From DQ towards DQG, one inequality at a time: HBCH, (3e, 4o)

The model geometry is linear, with these bond lengths in Å: B–C 1.36; B–H1 1.19; C–H2 1.08. H is the Coulomb Hamiltonian of 3 electrons in the 4 natural orbitals of a ²B₁ CASSCF/STO-3G solution, with 5 inner orbitals (5 a₁) kept full. This finite model is defined by its integrals in double precision, and its lower bounds say nothing about the continuum.

Orbitals (C2v labels; main atomic weights):
1 (b₂): π(B–C); C 2p 60%, B 2p 40%
2 (b₁): π(B–C); C 2p 69%, B 2p 31%
3 (b₂): π*(B–C); B 2p 60%, C 2p 40%
4 (b₁): π*(B–C); B 2p 69%, C 2p 31%

The determinant Φ with occupations |2100⟩ and unpaired spins up lies at −62.7699 hartree. E is H's lowest doublet eigenvalue, in millihartree (mEh) from there, and −E will be called the correlation energy. Starting from the DQ lower bound, how much does each short violated inequality of type G buy?

Energy bounds are rounded outwards (lower ones down, upper ones up). The gaps and percentages that follow come from the printed numbers.

⟨H⟩ is linear in the one- and two-electron density matrices (the moments), so its minimum under conditions that every state obeys is a lower bound, here certified in interval arithmetic. The minimizing moments are called the optimum. With annihilators a, occupations n = a†a and their total N, ⟨B†B⟩ ≥ 0 for any linear combination B of monomials aa (D), a†a† (Q) or a†a (G). With S_z = S = 1/2, the sum rules are ⟨X(N↑ − 2)⟩ = ⟨X(N↓ − 1)⟩ = ⟨XS₊⟩ = 0 for X = 1 or a†a.

Full CI (10 ²B₁ functions) gives a state Ψ with the leading weights |2100⟩ 0.942, |0120⟩ 0.031, |1011⟩ 0.022, |1110⟩ 0.0026, |0021⟩ 0.0016, |0201⟩ 0.00047 and occupations 1.908, 0.977, 0.090, 0.025. Another doublet has practically the same energy, so an optimum may resemble a mixture of states more than Ψ. Ψ proves E ≤ −51.09 and is numerically exact, so a lower bound's gap to that is its own slack. DQ gives E ≥ −116.1, a gap of 127% of the correlation energy, and DQG gives E ≥ −54.05 (5.8%, in 0.03 s). Each step below finds a few monomials that expose a violation in the last optimum, imposes the condition on all their combinations (a small block of its matrix), and minimizes again. Progress is given as a share of the way from DQ to DQG. Moments are uncertified, and those of the DQ optimum include the occupations 1.360, 1.347, 0.140, 0.153.

Step 1. The optimum violates G on orbitals 1, 2 [π(B–C)]. Take B₁ = a†₂↑a₁↓ and B₂ = a†₁↑a₂↓.
rounded mean of | Ψ | DQ
B₁†B₁ = n₁↓(1−n₂↑) = n₁↓ − n₁↓n₂↑ | 0.008 | −0.015
B₂†B₂ = (1−n₁↑)n₂↓ = n₂↓ − n₁↑n₂↓ | 0.000 | −0.018
B₁†B₂ = a†₁↓a₂↑a†₁↑a₂↓ = −a†₁↑a†₁↓a₂↓a₂↑ | 0.000 | 0.055
The last column's −0.018 for B₂ is already impossible, and the cross term makes it worse. For B = B₁ − B₂, ⟨B†B⟩ = −0.015 − 0.018 − 2×0.055 = −0.143, against 0.008 in Ψ. Then E ≥ −114.3, up by 1.8, and 2.9% of the way.

Step 2. The optimum violates G on orbital 1 [π(B–C)]. For B = a†₁↑a₁↓, B†B = (1−n₁↑)n₁↓ = n₁↓ − n₁↑n₁↓ has the mean 0.008 in Ψ, but −0.037 in that optimum. Then E ≥ −114.3, with no visible gain.

Step 3. The optimum violates G on orbitals 1, 2 [π(B–C)] and 3, 4 [π*(B–C)]. Take B₁ = a†₄↑a₂↑, B₂ = a†₃↓a₁↓ and B₃ = a†₁↑a₃↑.
rounded mean of | Ψ | after step 2
B₁†B₁ = n₂↑(1−n₄↑) = n₂↑ − n₂↑n₄↑ | 0.974 | 0.902
B₂†B₂ = n₁↓(1−n₃↓) = n₁↓ − n₁↓n₃↓ | 0.950 | 0.493
B₃†B₃ = (1−n₁↑)n₃↑ = n₃↑ − n₁↑n₃↑ | 0.041 | 0.091
B₁†B₂ = a†₂↑a₄↑a†₃↓a₁↓ = −a†₂↑a†₃↓a₄↑a₁↓ | −0.016 | −0.002
B₁†B₃ = a†₂↑a₄↑a†₁↑a₃↑ = a†₁↑a†₂↑a₄↑a₃↑ | 0.084 | 0.286
B₂†B₃ = a†₁↓a₃↓a†₁↑a₃↑ = a†₁↑a†₁↓a₃↓a₃↑ | −0.171 | −0.159
For B = B₁ − B₂ − 3B₃, the last column gives ⟨B†B⟩ = 0.902 + 0.493 + 9×0.091 + 2×0.002 − 6×0.286 − 6×0.159 = −0.452, against 0.795 in Ψ. Then E ≥ −114.1, up by 0.2, and 3.2% of the way.

Step 4. The optimum violates G on orbitals 1, 2 [π(B–C)] and 3, 4 [π*(B–C)]. Take B₁ = a†₄↑a₂↑, B₂ = a†₄↓a₂↓ and B₃ = a†₁↑a₃↑.
rounded mean of | Ψ | after step 3
B₁†B₁ = n₂↑(1−n₄↑) = n₂↑ − n₂↑n₄↑ | 0.974 | 0.899
B₂†B₂ = n₂↓(1−n₄↓) = n₂↓ − n₂↓n₄↓ | 0.002 | 0.890
B₃†B₃ = (1−n₁↑)n₃↑ = n₃↑ − n₁↑n₃↑ | 0.041 | 0.091
B₁†B₂ = a†₂↑a₄↑a†₄↓a₂↓ = −a†₂↑a†₄↓a₄↑a₂↓ | 0.000 | 0.020
B₁†B₃ = a†₂↑a₄↑a†₁↑a₃↑ = a†₁↑a†₂↑a₄↑a₃↑ | 0.084 | 0.285
B₂†B₃ = a†₂↓a₄↓a†₁↑a₃↑ = a†₁↑a†₂↓a₄↓a₃↑ | 0.000 | 0.282
For B = B₁ + B₂ − 3B₃, the last column gives ⟨B†B⟩ = 0.899 + 0.890 + 9×0.091 + 2×0.020 − 6×0.285 − 6×0.282 = −0.754, against 0.841 in Ψ. Then E ≥ −107.3, up by 6.8, and 14% of the way.

Step 5. The optimum violates G on orbitals 2 [π(B–C)] and 4 [π*(B–C)]. Take B₁ = a†₂↑a₄↓ and B₂ = a†₂↑a₂↓.
rounded mean of | Ψ | after step 4
B₁†B₁ = (1−n₂↑)n₄↓ = n₄↓ − n₂↑n₄↓ | 0.001 | 0.040
B₂†B₂ = (1−n₂↑)n₂↓ = n₂↓ − n₂↑n₂↓ | 0.002 | 0.009
B₁†B₂ = (1 − n₂↑)a†₄↓a₂↓ | −0.001 | −0.038
In the last column the cross term's size exceeds the Cauchy–Schwarz limit √(0.040×0.009) = 0.019. For B = B₁ + B₂, ⟨B†B⟩ = 0.040 + 0.009 − 2×0.038 = −0.027, against 0.001 in Ψ. Then E ≥ −107.2, up by 0.1, and 14% of the way.

Step 6. The optimum violates G on orbitals 1, 2 [π(B–C)] and 3, 4 [π*(B–C)]. Take B₁ = a†₄↓a₂↓, B₂ = a†₁↑a₃↑ and B₃ = a†₂↑a₄↑.
rounded mean of | Ψ | after step 5
B₁†B₁ = n₂↓(1−n₄↓) = n₂↓ − n₂↓n₄↓ | 0.002 | 0.481
B₂†B₂ = (1−n₁↑)n₃↑ = n₃↑ − n₁↑n₃↑ | 0.041 | 0.100
B₃†B₃ = (1−n₂↑)n₄↑ = n₄↑ − n₂↑n₄↑ | 0.023 | 0.093
B₁†B₂ = a†₂↓a₄↓a†₁↑a₃↑ = a†₁↑a†₂↓a₄↓a₃↑ | 0.000 | 0.148
B₁†B₃ = a†₂↓a₄↓a†₂↑a₄↑ = a†₂↑a†₂↓a₄↓a₄↑ | 0.000 | −0.144
B₂†B₃ = a†₃↑a₁↑a†₂↑a₄↑ = −a†₂↑a†₃↑a₄↑a₁↑ | −0.020 | 0.031
For B = B₁ − 2B₂ + 2B₃, the last column gives ⟨B†B⟩ = 0.481 + 4×0.100 + 4×0.093 − 4×0.148 − 4×0.144 − 8×0.031 = −0.163, against 0.418 in Ψ. Then E ≥ −106.6, up by 0.6, and 15% of the way.

Step 7. The optimum violates G on orbitals 1, 2 [π(B–C)] and 3 [π*(B–C)]. Take B₁ = a†₂↑a₃↓ and B₂ = a†₂↑a₁↓.
rounded mean of | Ψ | after step 6
B₁†B₁ = (1−n₂↑)n₃↓ = n₃↓ − n₂↑n₃↓ | 0.015 | 0.040
B₂†B₂ = n₁↓(1−n₂↑) = n₁↓ − n₁↓n₂↑ | 0.008 | 0.001
B₁†B₂ = (1 − n₂↑)a†₃↓a₁↓ | 0.005 | 0.021
In the last column the cross term's size exceeds the Cauchy–Schwarz limit √(0.040×0.001) = 0.006. For B = B₁ − 2B₂, ⟨B†B⟩ = 0.040 + 4×0.001 − 4×0.021 = −0.040, against 0.027 in Ψ. Then E ≥ −106.5, up by 0.1, and 15% of the way.

Step 8. The optimum violates G on orbitals 1, 2 [π(B–C)] and 3, 4 [π*(B–C)]. Take B₁ = a†₃↑a₁↑, B₂ = a†₃↓a₁↓ and B₃ = a†₂↑a₄↑.
rounded mean of | Ψ | after step 7
B₁†B₁ = n₁↑(1−n₃↑) = n₁↑ − n₁↑n₃↑ | 0.956 | 0.895
B₂†B₂ = n₁↓(1−n₃↓) = n₁↓ − n₁↓n₃↓ | 0.950 | 0.442
B₃†B₃ = (1−n₂↑)n₄↑ = n₄↑ − n₂↑n₄↑ | 0.023 | 0.092
B₁†B₂ = a†₁↑a₃↑a†₃↓a₁↓ = −a†₁↑a†₃↓a₃↑a₁↓ | 0.010 | 0.001
B₁†B₃ = a†₁↑a₃↑a†₂↑a₄↑ = a†₁↑a†₂↑a₄↑a₃↑ | 0.084 | 0.243
B₂†B₃ = a†₁↓a₃↓a†₂↑a₄↑ = a†₁↓a†₂↑a₄↑a₃↓ | 0.113 | 0.133
For B = B₁ + B₂ − 3B₃, the last column gives ⟨B†B⟩ = 0.895 + 0.442 + 9×0.092 + 2×0.001 − 6×0.243 − 6×0.133 = −0.089, against 0.951 in Ψ. Then E ≥ −106.0, up by 0.5, and 16% of the way.

Step 9. The optimum violates G on orbitals 1, 2 [π(B–C)] and 3, 4 [π*(B–C)]. Take B₁ = a†₄↑a₂↑, B₂ = a†₁↑a₃↑ and B₃ = a†₂↓a₄↓.
rounded mean of | Ψ | after step 8
B₁†B₁ = n₂↑(1−n₄↑) = n₂↑ − n₂↑n₄↑ | 0.974 | 0.902
B₂†B₂ = (1−n₁↑)n₃↑ = n₃↑ − n₁↑n₃↑ | 0.041 | 0.102
B₃†B₃ = (1−n₂↓)n₄↓ = n₄↓ − n₂↓n₄↓ | 0.001 | 0.056
B₁†B₂ = a†₂↑a₄↑a†₁↑a₃↑ = a†₁↑a†₂↑a₄↑a₃↑ | 0.084 | 0.240
B₁†B₃ = a†₂↑a₄↑a†₂↓a₄↓ = a†₂↑a†₂↓a₄↓a₄↑ | 0.000 | −0.144
B₂†B₃ = a†₃↑a₁↑a†₂↓a₄↓ = −a†₂↓a†₃↑a₄↓a₁↑ | 0.000 | 0.007
For B = B₁ − 2B₂ + 2B₃, the last column gives ⟨B†B⟩ = 0.902 + 4×0.102 + 4×0.056 − 4×0.240 − 4×0.144 − 8×0.007 = −0.058, against 0.806 in Ψ. Then E ≥ −105.9, up by 0.1, and 16% of the way.

Step 10. The optimum violates G on orbitals 1, 2 [π(B–C)] and 3, 4 [π*(B–C)]. Take B₁ = a†₃↑a₂↓, B₂ = a†₁↑a₄↓ and B₃ = a†₂↑a₁↓.
rounded mean of | Ψ | after step 9
B₁†B₁ = n₂↓(1−n₃↑) = n₂↓ − n₂↓n₃↑ | 0.000 | 0.453
B₂†B₂ = (1−n₁↑)n₄↓ = n₄↓ − n₁↑n₄↓ | 0.000 | 0.042
B₃†B₃ = n₁↓(1−n₂↑) = n₁↓ − n₁↓n₂↑ | 0.008 | 0.002
B₁†B₂ = a†₂↓a₃↑a†₁↑a₄↓ = −a†₁↑a†₂↓a₄↓a₃↑ | 0.000 | −0.140
B₁†B₃ = a†₂↓a₃↑a†₂↑a₁↓ = a†₂↑a†₂↓a₃↑a₁↓ | 0.002 | 0.019
B₂†B₃ = a†₄↓a₁↑a†₂↑a₁↓ = −a†₂↑a†₄↓a₁↓a₁↑ | 0.000 | 0.007
For B = B₁ + 3B₂ − 3B₃, the last column gives ⟨B†B⟩ = 0.453 + 9×0.042 + 9×0.002 − 6×0.140 − 6×0.019 − 18×0.007 = −0.231, against 0.060 in Ψ. Then E ≥ −105.9, with no visible gain.

Some later steps, taken in the same way:
step | type | the block's lowest eigenvalue | E ≥ | of the way | gap over −E
15 | G | −0.0052 | −105.5 | 17% | 106%
20 | G | −0.0020 | −105.2 | 18% | 106%
30 | G | −0.000055 | −105.1 | 18% | 106%
36 | G | −0.000004 | −105.1 | 18% | 106%

At step 10, withdrawing the block of step 1, 2, 3, 4, 5, 6, 7, 8, 9 or 10 would cost 1.5, under 0.1, 3.0, 0.4, under 0.1, 1.3, under 0.1, 0.4, 0.1 or under 0.1 mEh. After step 36 the search finds nothing more to add. After step 36, the whole matrix still has an eigenvalue of −0.16 in G.